A particle in a polyomino of 21 squares

· · · A · · · ·
B · C D E F G H
I J K L M N O ·
P Q R S · · T ·
· · · U · · · ·

A to U are unit squares. Bound the lowest eigenvalue λ of the continuum −∇² in the lettered region, with ψ = 0 on its walls. Then bound the probabilities of some well-occupied squares.

Bounds, including those on probabilities, are rounded outwards (lower ones down, upper ones up). Gaps and the probabilities' ranges come from the printed bounds.

Enlarging the region lowers λ, so the enclosing 8×5 box gives λ ≥ π²(1/64 + 1/25) ≥ 0.5489. Rounding it into a disc of the same area 21 also lowers it (Faber–Krahn), so λ ≥ 2.4048²π/21 ≥ 0.8651. Along a wall-to-wall chord of length ℓ, the kinetic energy is at least π²/ℓ² per unit probability. Summed over the axis-parallel chords through a point, 1/ℓ² is 1/49 + 1/25 = 74/1225 in L; 1/36 + 1/25 = 61/900 in D; 1/25 + 1/16 = 41/400 in S; 1/49 + 1/9 = 58/441 in I, K and O; 1/36 + 1/9 = 5/36 in C and G; 1/16 + 1/9 = 25/144 in P and R; and no less in A, B, E, F, H, J, M, N, Q, T and U. So λ ≥ 74π²/1225 ≥ 0.5962.

The inscribed 5×2 rectangle CDEFGKLMNO gives λ ≤ 29π²/100 ≤ 2.863. A better trial state mixes the normalized ground states of four rectangles, each extended by zero: u₁ on CDEFGKLMNO (5×2, level 2.863), u₂ on IJKLPQRS (4×2, level 3.085), u₃ on CDKLRS (2×3, level 3.565) and u₄ on ADLSU (1×5, level 10.27). Where they overlap, (∫uᵢuⱼ, ∫∇uᵢ·∇uⱼ) is (0.0760, −0.247) for u₁u₂; (0.369, 0.551) for u₁u₃; (0.336, 0.266) for u₁u₄; (0.486, 0.834) for u₂u₃; (0.177, 0.180) for u₂u₄; (0.543, 1.56) for u₃u₄. These are rounded to the safe side, and ψ = 10u₁ + 8u₂ + 4u₃ + u₄ has ∫ψ² ≥ 267.68 and ∫|∇ψ|² ≤ 629.666, so λ ≤ 2.353.

Hersch's method gives each shared edge its own number p, and adds p∫ψ² over that edge to the energy on one side and −p∫ψ² on the other, which changes nothing in total. Each square then separates into intervals with these Robin coefficients at their ends (∞ at walls), and λ is at least the lowest square's level. The table gives each interval's two coefficients and its ground state, with rounded constants and coordinates measured within the square, and adds up the exact levels, each rounded down.

square | x ends: ground state | y ends: ground state | level ≥
A | (∞, ∞): sin(πx) | (−2.85, ∞): sinh(2.83(1−y)) | 9.869 − 8.011 = 1.858
B | (∞, ∞): sin(πx) | (−2.85, ∞): sinh(2.83(1−y)) | 9.869 − 8.011 = 1.858
C | (∞, −0.45): sin(1.22x) | (−0.87, ∞): sin(0.616(1−y)) | 1.479 + 0.380 = 1.859
D | (0.45, 0.64): cos(0.996x − 0.42) | (−0.31, 2.85): sin(0.934(1−y) + 0.32) | 0.991 + 0.871 = 1.862
E | (−0.64, 0.81): sinh(0.575(1−x) + 0.89) | (−0.13, ∞): sin(1.48(1−y)) | −0.331 + 2.200 = 1.869
F | (−0.81, 1.06): sinh(0.751(1−x) + 0.88) | (−0.02, ∞): sin(1.56(1−y)) | −0.564 + 2.427 = 1.863
G | (−1.06, 2.85): sinh(0.886(1−x) + 0.32) | (0.1, ∞): sin(1.63(1−y)) | −0.786 + 2.663 = 1.877
H | (−2.85, ∞): sinh(2.83(1−x)) | (∞, ∞): sin(πy) | −8.011 + 9.869 = 1.858
I | (∞, −0.83): sin(0.702x) | (−0.01, 2.85): sin(1.17(1−y) + 0.39) | 0.492 + 1.373 = 1.865
J | (0.83, −1.07): cosh(1.10x + 0.98) | (0.33, ∞): sin(1.76(1−y)) | −1.219 + 3.085 = 1.866
K | (1.07, −0.05): cos(0.844x − 0.90) | (0.44, 0.87): cos(1.07y − 0.39) | 0.712 + 1.148 = 1.860
L | (0.05, 0.9): cos(0.864x − 0.058) | (1.03, 0.31): cos(1.06y − 0.77) | 0.746 + 1.118 = 1.864
M | (−0.9, 0.79): cosh(0.922(1−x) + 1.3) | (∞, 0.13): sin(1.65y) | −0.851 + 2.720 = 1.869
N | (−0.79, 0.78): cosh(0.793(1−x) + 2.4) | (∞, 0.02): sin(1.58y) | −0.629 + 2.507 = 1.878
O | (−0.78, ∞): sin(0.795(1−x)) | (2.85, −0.1): sin(1.11y + 0.37) | 0.631 + 1.231 = 1.862
P | (∞, −1.2): sinh(0.790x) | (∞, 0.01): sin(1.58y) | −0.625 + 2.487 = 1.862
Q | (1.2, −0.49): sin(0.314x + 0.26) | (∞, −0.33): sin(1.33y) | 0.098 + 1.761 = 1.859
R | (0.49, −0.05): cos(0.601x − 0.68) | (∞, −0.44): sin(1.23y) | 0.361 + 1.503 = 1.864
S | (0.05, ∞): sin(1.60(1−x)) | (2.85, −1.03): sinh(0.840y + 0.30) | 2.566 − 0.707 = 1.859
T | (∞, ∞): sin(πx) | (∞, −2.85): sinh(2.83y) | 9.869 − 8.011 = 1.858
U | (∞, ∞): sin(πx) | (∞, −2.85): sinh(2.83y) | 9.869 − 8.011 = 1.858

Hence λ ≥ 1.858, set by A, B, H, T and U. Subdividing tightens this. Each row below uses the optimal p on its grid for the lower bound, and Rayleigh–Ritz with piecewise biquadratic functions for the upper one. Graded parts grow as 1:3:5:… from both ends.

parts per side | numbers p | functions | lower | upper | gap/upper | time
1 | 27 | 55 | 1.863 | 2.088 | 11% | 6 ms
2 equal | 138 | 277 | 1.943 | 2.064 | 5.9% | 20 ms
4 equal | 612 | 1225 | 1.997 | 2.054 | 2.8% | 40 ms
8 equal | 2568 | 5137 | 2.025 | 2.050 | 1.2% | 0.2 s
8 graded | 2568 | 5137 | 2.034 | 2.048 | 0.68% | 0.2 s
16 graded | 10512 | 21025 | 2.0437 | 2.0475 | 0.19% | 1.0 s

The certificate's 1.858 closes 84% of the gap between Faber–Krahn's 0.8651 and the upper bound 2.0475.

Add a potential ±v where the ground state has probability P. As a trial state it gives λ(±v) ≤ λ ± vP, so with λ ≤ 2.0475, Hersch's lower bounds on λ(+v) and λ(−v) confine P.

place | v | λ(+v) ≥ | λ(−v) ≥ | proved range of P | best trial state
L | 0.5 | 2.1523 | 1.9174 | 20.9% to 26.1% | 23.5%
K | 0.5 | 2.1392 | 1.9282 | 18.3% to 23.9% | 21.1%
D | 0.5 | 2.1006 | 1.9716 | 10.6% to 15.2% | 12.8%
R | 0.5 | 2.0812 | 1.9944 | 6.7% to 10.7% | 8.6%